Sharing out the kinetic energy in He₂H₃⁶⁺ as an uneven chain

Nuclei 1–5, of charges 2, 1, 1, 1, 2, are fixed on the z axis at 0, 0.75, 1.25, 1.75 and 2.5. An electron in ℝ³, at distances r₁, …, r₅ from them, has H = −½Δ − 2/r₁ − 1/r₂ − 1/r₃ − 1/r₄ − 2/r₅ in atomic units. How well do fragments of fewer than 5 nuclei bound its ground energy E from below?

Bounds are rounded outwards (lower ones down, upper ones up). Gaps, and the percentages of them closed, come from the printed bounds.

The point group D∞h makes the sites within {1,5} and {2,4} equivalent. The distances are
site | to 1 | to 2 | to 3 | to 4 | to 5
1 | 0 | 0.75 | 1.25 | 1.75 | 2.5
2 | 0.75 | 0 | 0.5 | 1 | 1.75
3 | 1.25 | 0.5 | 0 | 0.5 | 1.25

If H is an average of Hamiltonians with charges on fewer sites, E is at least the average of their ground energies, since H's ground state is a trial state for each of these fragments. If each fragment's weight is shared among its images under D∞h, it's enough to match the total charges 4 on {1,5}, 2 on {2,4} and 1 on {3}. Single atoms do best with charge 7 each and the weights 4/7, 2/7 and 1/7, which gives E ≥ −24.5. For more sites, a search with linear programs picks weights, and charges in steps of 0.5. Pairs are certified in spheroidal coordinates, larger fragments by Birman–Schwinger.

With nearest-neighbour pairs:
−½Δ − 5/r₁ − 2.5/r₂ (sites 0.75 apart) ≥ −15.93, weight 4/5
−½Δ − 5/r₃ ≥ −12.5, weight 1/5
The charges add up: (4/5)(5) = 4 on {1,5}; (4/5)(2.5) = 2 on {2,4}; (1/5)(5) = 1 on {3}. So E ≥ −(4/5)(15.93) − (1/5)(12.5) ≥ −15.25.

With all pairs:
−½Δ − 3.5/r₁ − 3.5/r₃ (sites 1.25 apart) ≥ −9.38, weight 2/7
−½Δ − 3.5/r₁ − 3.5/r₄ (sites 1.75 apart) ≥ −8.26, weight 4/7
−½Δ − 3.5/r₁ − 3.5/r₅ (sites 2.5 apart) ≥ −7.55, weight 1/7
The charges add up: (2/7)(3.5) + (4/7)(3.5) + (1/7)(7) = 4 on {1,5}; (4/7)(3.5) = 2 on {2,4}; (2/7)(3.5) = 1 on {3}. So E ≥ −(2/7)(9.38) − (4/7)(8.26) − (1/7)(7.55) ≥ −8.48.

With triples:
−½Δ − 2.5/r₁ − 2/r₂ − 3/r₄ (sites 0.75, 1.75, 1 apart) ≥ −8.66, weight 1/3
−½Δ − 1.5/r₁ − 2/r₂ − 2.5/r₅ (sites 0.75, 2.5, 1.75 apart) ≥ −5.42, weight 1/6
−½Δ − 2.5/r₁ − 2/r₃ − 2.5/r₅ (sites 1.25, 2.5, 1.25 apart) ≥ −6.36, weight 1/2
The charges add up: (1/3)(2.5) + (1/6)(4) + (1/2)(5) = 4 on {1,5}; (1/3)(5) + (1/6)(2) = 2 on {2,4}; (1/2)(2) = 1 on {3}. So E ≥ −(1/3)(8.66) − (1/6)(5.42) − (1/2)(6.36) ≥ −6.97.

With quadruples:
−½Δ − 1.5/r₁ − 0.5/r₂ − 1.5/r₃ − 2/r₅ (sites 0.75, 1.25, 2.5, 0.5, 1.75, 1.25 apart) ≥ −4.73, weight 1/3
−½Δ − 2/r₁ − 1/r₂ − 2/r₃ − 2.5/r₅ ≥ −7.44, weight 1/6
−½Δ − 2/r₁ − 2/r₂ − 2/r₄ − 2/r₅ (sites 0.75, 1.75, 2.5, 1, 1.75, 0.75 apart) ≥ −8.05, weight 5/12
−½Δ − 2.5/r₁ − 2/r₃ − 2.5/r₅ (sites 1.25, 2.5, 1.25 apart) ≥ −6.36, weight 1/12
The charges add up: (1/3)(3.5) + (1/6)(4.5) + (5/12)(4) + (1/12)(5) = 4 on {1,5}; (1/3)(0.5) + (1/6)(1) + (5/12)(4) = 2 on {2,4}; (1/3)(1.5) + (1/6)(2) + (1/12)(2) = 1 on {3}. So E ≥ −(1/3)(4.73) − (1/6)(7.44) − (5/12)(8.05) − (1/12)(6.36) ≥ −6.71.

All 5 nuclei together, with 20 Sturmian shells each, give −6.5380 ≤ E ≤ −6.5348 in 0.6 s. Gaps are measured from −6.5348.
fragments | site sets tried | lower | gap/(−E) | previous gap closed | added time
atoms | 3 | −24.5 | 275% | – | –
nearest-neighbour pairs | 2 | −15.25 | 133% | 51% | 0.4 s
all pairs | 6 | −8.48 | 30% | 78% | 0.3 s
triples | 6 | −6.97 | 6.7% | 78% | 4.9 s
quadruples | 3 | −6.71 | 2.7% | 60% | 10 s

By weight, the chosen pairs are 1.71 apart, against 1.20 over all 10 pairs. Searching again without one pair and its equivalents takes −8.48 to −9.97 for {1,5}, −9.48 for {1,3} and −8.89 for {1,4}. The pair bound lets each fragment choose its own state, with these uncertified moments:
state | ⟨−½Δ⟩ | ⟨1/r⟩ at 1,5 | ⟨1/r⟩ at 2,4 | ⟨1/r⟩ at 3
{1,3}, charges 3.5, 3.5 | 5.35 | 2.10 | – | 2.10
{1,4}, charges 3.5, 3.5 | 5.65 | 1.99 | 1.99 | –
{1,5}, charges 3.5, 3.5 | 6.03 | 1.94 | – | –
all 5 | 2.2 | 0.985 | 1.53 | 1.71
On average they pay 5.62 of kinetic energy for 14.1 of attraction, where the real state pays 2.2 for 8.7.

The nuclei repel by at least 17.41, so the −15.25 from nearest-neighbour pairs, unlike the atoms' bound, puts this geometry above −2, the energy of He⁺ and 4 distant bare nuclei.